Partition function of an Ising antiferromagnet on a wheel of 6 spokes

Spins σ = ±1 on sites a to g have H = −ΣJσσ′ over 12 bonds.
J = −1: ac, ad, af, ag, bc, bg, de, fg
J = −2: ab, ae, cd, ef
Bound ln Z at kT = 3.

Bounds are rounded outwards (lower ones down, upper ones up), and the gaps between them come from the printed numbers.

As a trial state, keep only the tree ab, ae, cd, de, ef, fg. Correlations multiply along it, with t₁ = tanh(1/3) = 0.3215 and t₂ = tanh(2/3) = 0.5828, so the other bonds' J⟨σσ⟩ are: ac via ed, t₁t₂²; ad via e, −t₁t₂; af via e, −t₂²; ag via ef, t₁t₂²; bc via aed, −t₁t₂³; bg via aef, −t₁t₂³. Gibbs–Bogoliubov adds (−t₁t₂ − t₂² + 2t₁t₂² − 2t₁t₂³)/T to 7 ln 2 + 4 ln cosh(2/3) + 2 ln cosh(1/3), so ln Z ≥ 5.645. Retuning the tree's correlations gives 5.679, with ae moving most, to −0.44.

If a random tree contains each bond with probability ρ, then H is the mean of tree models with couplings J/ρ, and convexity bounds ln Z from above. With the two trees
ac, ad, af, bg, de, fg
ab, ae, ag, bc, cd, ef
equally likely, ln Z ≤ 7 ln 2 + 2 ln cosh(4/3) + 4 ln cosh(2/3) ≤ 7.097. Weighting all spanning trees by Π|J| makes ρ = |J| times the effective resistance: it runs from about 0.36 on af to about 0.70 on cd. The unrounded values give 7.005.

Any n sites can hold Σρ ≤ n − 1, and within that limit the best ρ evens out |J|/ρ. The densest part is the whole graph, with Σ|J| = 16 for six tree bonds. So ln Z ≤ 7 ln 2 + 6 ln cosh(8/9) ≤ 6.964, whatever the signs.

Splitting Z by the relative signs of some spins merges them into one, which feels the sum of their fields. Each line bounds one branch's ln Z with its own best ρ, after any constant ΣJσσ′/T among the merged spins.
a = e: field −2b − c − 2d − 3f − g; −2/3 + 6 ln 2 + ln cosh(1) + 4 ln cosh(11/12) ≤ 5.414
a = −e: field −2b − c + f − g; 2/3 + 6 ln 2 + 5 ln cosh(2/3) ≤ 5.863
a = e = b: field −2c − 2d − 3f − 2g; −4/3 + 5 ln 2 + 4 ln cosh(1) ≤ 3.8676
a = e = −b: field −2d − 3f; 5 ln 2 + ln cosh(1) + 2 ln cosh(2/3) + ln cosh(1/3) ≤ 4.3691
a = −e = b: field −2c + f − 2g; 5 ln 2 + 4 ln cosh(2/3) ≤ 4.2957
a = −e = −b: field f; 4/3 + 5 ln 2 + ln cosh(2/3) + 2 ln cosh(1/3) ≤ 5.1157
a = e = b = c: field −4d − 3f − 2g; −2 + 4 ln 2 + ln cosh(4/3) + 2 ln cosh(1) ≤ 2.348
a = e = b = −c: field −3f − 2g; −2/3 + 4 ln 2 + 2 ln cosh(1) ≤ 2.974
a = e = −b = c: field −4d − 3f; 4 ln 2 + ln cosh(4/3) + ln cosh(1) + ln cosh(1/3) ≤ 3.969
a = e = −b = −c: field −3f; 4 ln 2 + ln cosh(1) + ln cosh(1/3) ≤ 3.261
a = −e = b = c: field −2d + f − 2g; −2/3 + 4 ln 2 + 3 ln cosh(2/3) ≤ 2.729
a = −e = b = −c: field 2d + f − 2g; 2/3 + 4 ln 2 + 3 ln cosh(2/3) ≤ 4.062
a = −e = −b = c: field −2d + f; 4/3 + 4 ln 2 + ln cosh(2/3) + 2 ln cosh(1/3) ≤ 4.423
a = −e = −b = −c: field 2d + f; 4/3 + 4 ln 2 + ln cosh(2/3) + 2 ln cosh(1/3) ≤ 4.423
The table sums Z over the branches, giving each its own retuned tree for the lower bound. The spins are picked greedily for the upper bound, in an untimed search. Gaps are relative to ln Z − 7 ln 2, which by enumeration is 0.970.
spins merged | ln Z ≥ | ln Z ≤ | gap | time
ae | 5.740 | 6.357 | 64% | 0.04 s
aeb | 5.807 | 5.905 | 10% | 0.04 s
aebc | 5.815 | 5.856 | 4.2% | 0.06 s

Of six rings of 3 bonds, all are frustrated; of six rings of 4 bonds, none is frustrated. Enumeration gives the levels −8 (×8), −6 (×10), −4 (×18), −2 (×24), … and ln Z = 5.822. Bethe's choice ρ = 1 gives 6.118, which the bounds already show to be too high. At other temperatures, without branching, ln Z is bounded as follows.
T | tree ≥ | exact | reweighted ≤
12 | 4.91 | 4.93 | 5.00
6 | 5.07 | 5.13 | 5.43
3/2 | 7.54 | 7.86 | 11.53
3/4 | 12.31 | 12.84 | 22.04